A lower bound worked in full for FSiSi, (3e, 3o)

The model geometry is linear, with these bond lengths in Å: Si1–F 1.62; Si1–Si2 2.13. H is the Coulomb Hamiltonian of 3 electrons in the 3 natural orbitals of a ²B₂ CASSCF/cc-pVDZ solution, with 17 inner orbitals (10 a₁, 4 b₁, 3 b₂) kept full.

Orbitals (C2v labels; main atomic weights):
1 (a₁): σ(Si1–F); F 2p 75%, Si1 3p 13%
2 (b₂): π(Si1–Si2); Si2 3p 50%, Si1 3p 46%
3 (a₁): σ*(Si1–F); Si1 3p 35%, Si1 3s 13%, non-valence 33%

With E_pq = Σ_σ a†_pσ a_qσ, and leaving out the constant energy of the nuclei and inner orbitals, H = Σ h_pq E_pq + ½ Σ (pq|rs)(E_pq E_rs − δ_qr E_ps). The integrals below, rounded to whole millihartrees (mEh), define this finite model, whose lower bounds say nothing about the continuum. Those not related to them by permutation symmetry are zero.
h₁₁ = −1968, h₂₂ = −767, h₃₃ = −710, h₁₃ = 219
(11|11) = 843, (22|22) = 315, (33|33) = 711, (11|22) = 223, (11|33) = 746, (22|33) = 245
(12|12) = 2, (13|13) = 210, (23|23) = 5
(11|13) = −234, (12|23) = 2, (13|22) = 21, (13|33) = −182

Enclose its lowest doublet energy E by a trial state and a certificate short enough to check.

Energy bounds are rounded outwards (lower ones down, upper ones up), and floors on eigenvalues and the certificate's constant are rounded down. Gaps come from the printed energies.

The determinant Φ with occupations |210⟩ has E₀ = 2h₁₁ + h₂₂ + (11|11) + 2(11|22) − (12|12) = −3416. These orthogonal functions have its spin:
E₃₁²Φ/2, with coupling to Φ (13|13) = 210, lies −2h₁₁ + 2h₃₃ − (11|11) + (33|33) − 2(11|22) + 2(22|33) + (12|12) − (23|23) = 2425 above it
On Φ and these, H − E₀ has the lower triangle [0; 210, 2425]. The coefficients 1, −0.09 give E ≤ −3416 − 18.1575/1.0081 ≤ −3434.01. Full CI, which is numerically exact, gives E ≤ −3434.058, so the correlation energy E₀ − E is 18.058 mEh.

On 3 electrons, H is a sum over pairs of K = (h + h′)/2 + v, where h and h′ act on the pair's two electrons and v is their repulsion. A doublet has on average 1.5 singlet and 1.5 triplet pairs. Each costs at least K's lowest eigenvalue for its spin (the D condition). The normalized pair 11 has 2×(−1968)/2 + 843 = −1125.0, and 12 has (−1968 − 767)/2 + 223 ± 2. Here are K's blocks, as rounded lower triangles, each with a floor on its eigenvalues that was proved by exact elimination.
Singlet 11, 13, 22, 33: [−1125.0; −176.1, −383.0; 2.0, 2.8, −452.0; 210.0, −102.5, 5.0, 1.0] ≥ −1193.2
Singlet 12, 23: [−1142.5; 132.5, −488.5] ≥ −1168.4
Triplet 12, 23: [−1146.5; −128.5, −498.5] ≥ −1171.1
Triplet 13: −803.0
So E ≥ −1.5×1193.2 − 1.5×1171.1 ≥ −3546.5, a gap of 623% of the correlation energy.

Holes give the Q condition. The full shell has the Fock elements F₁₁ = −1968 + 843 + 2×223 − 2 + 2×746 − 210 = 601, F₂₂ = −767 + 315 + 2×223 − 2 + 2×245 − 5 = 477, F₃₃ = −710 + 711 + 2×746 − 210 + 2×245 − 5 = 1768 and F₁₃ = −157, and the energy tr(h + F) = −599. Its 3 holes have −F for h and the same repulsion, and form 1.5 singlet and 1.5 triplet pairs.
Singlet 11, 13, 22, 33: [242.0; −219.9, −228.5; 2.0, 2.8, −162.0; 210.0, −146.4, 5.0, −1057.0] ≥ −1104.8
Singlet 12, 23: [−314.0; 101.5, −872.5] ≥ −890.4
Triplet 12, 23: [−318.0; −97.5, −882.5] ≥ −898.9
Triplet 13: −648.5
So E ≥ −599 − 1.5×1104.8 − 1.5×898.9 ≥ −3604.6, a gap of 944%.

Subtracting squares first does better. Let γ_pq = ⟨E_pq⟩ and Γ_pq,rs = Σ_στ ⟨a†_pσ a†_qτ a_sτ a_rσ⟩ = Γ_qp,sr = Γ_rs,pq in a real state, so that ⟨H⟩ = Σ h_pq γ_pq + ½ Σ (pr|qs) Γ_pq,rs. ‖B‖² is ⟨B†B⟩ summed over any spin components, and σ_pq = a†_p σ a_q with Pauli's matrices.
s₁ = ‖E₁₃ + 0.83E₂₂ + 0.09E₃₁ − 0.83‖² = 0.6889 + 0.0081γ₁₁ − 0.6889γ₂₂ + γ₃₃ − 1.8094γ₁₃ + 1.0081Γ₁₃,₃₁ + 0.6889Γ₂₂,₂₂ + 0.18Γ₁₁,₃₃ + 1.8094Γ₁₂,₃₂
s₂ = ‖σ₁₁‖² = 3γ₁₁ − 3Γ₁₁,₁₁
s₃ = ‖σ₃₃‖² = 3γ₃₃ − 3Γ₃₃,₃₃
s₄ = ‖σ₁₃ − 0.09σ₃₁‖² = 0.0243γ₁₁ + 3γ₃₃ − 2.0162Γ₁₃,₁₃ − 1.0081Γ₁₃,₃₁ + 0.54Γ₁₁,₃₃

In ⟨H⟩ − 285.7s₁ − 20.1s₂ − 217.3s₃ − 130.9s₄, these coefficients change:
constant: −0.6889×285.7 ≥ −196.82
γ₁₁: −1968 − 0.0081×285.7 − 3×20.1 − 0.0243×130.9 ≈ −2033.8
γ₂₂: −767 + 0.6889×285.7 ≈ −570.18
γ₃₃: −710 − 285.7 − 3×217.3 − 3×130.9 = −2040.3
γ₁₃: 438 + 1.8094×285.7 ≈ 954.95
Γ₁₁,₁₁: 421.5 + 3×20.1 = 481.8
Γ₁₃,₁₃: 746 + 2.0162×130.9 ≈ 1009.92
Γ₁₃,₃₁: 210 − 1.0081×285.7 + 1.0081×130.9 ≈ 53.95
Γ₂₂,₂₂: 157.5 − 0.6889×285.7 ≈ −39.32
Γ₃₃,₃₃: 355.5 + 3×217.3 = 1007.4
Γ₁₁,₃₃: 210 − 0.18×285.7 − 0.54×130.9 ≈ 87.89
Γ₁₂,₃₂: 42 − 1.8094×285.7 ≈ −474.95
Sharing each, unrounded, among its equal moments gives new integrals, and a new K.
Singlet 11, 13, 22, 33: [−1070.20; 6.70, −973.18; 2.00, 2.83, −648.82; 87.89, 80.24, 5.00, −25.50] ≥ −1077.55
Singlet 12, 23: [−1076.99; 3.26, −1055.24] ≥ −1077.47
Triplet 12, 23: [−1080.99; 0.74, −1065.24] ≥ −1081.03
Triplet 13: at least −1081.08
So E ≥ −196.82 − 1.5×1077.55 − 1.5×1081.08 ≥ −3434.77, a gap of 3.9%, and with the short trial state −3434.77 ≤ E ≤ −3434.01.

What each square buys, with the weights optimized afresh each time:
square | E ≥ with those up to it | E ≥ with all but it
s₁ | −3503.1 | −3534.7
s₂ | −3452.3 | −3476.3
s₃ | −3441.3 | −3443.6
s₄ | −3434.7 | −3441.3

A semidefinite program over all squares of aa, a†a† and a†a (DQG) certifies −3434.065 (a gap of 0.039%, in 0.02 s). Adding T1 and T2′, the sums of two squares of cubic operators whose three-electron terms cancel, gives −3434.059 (exact but for rounding).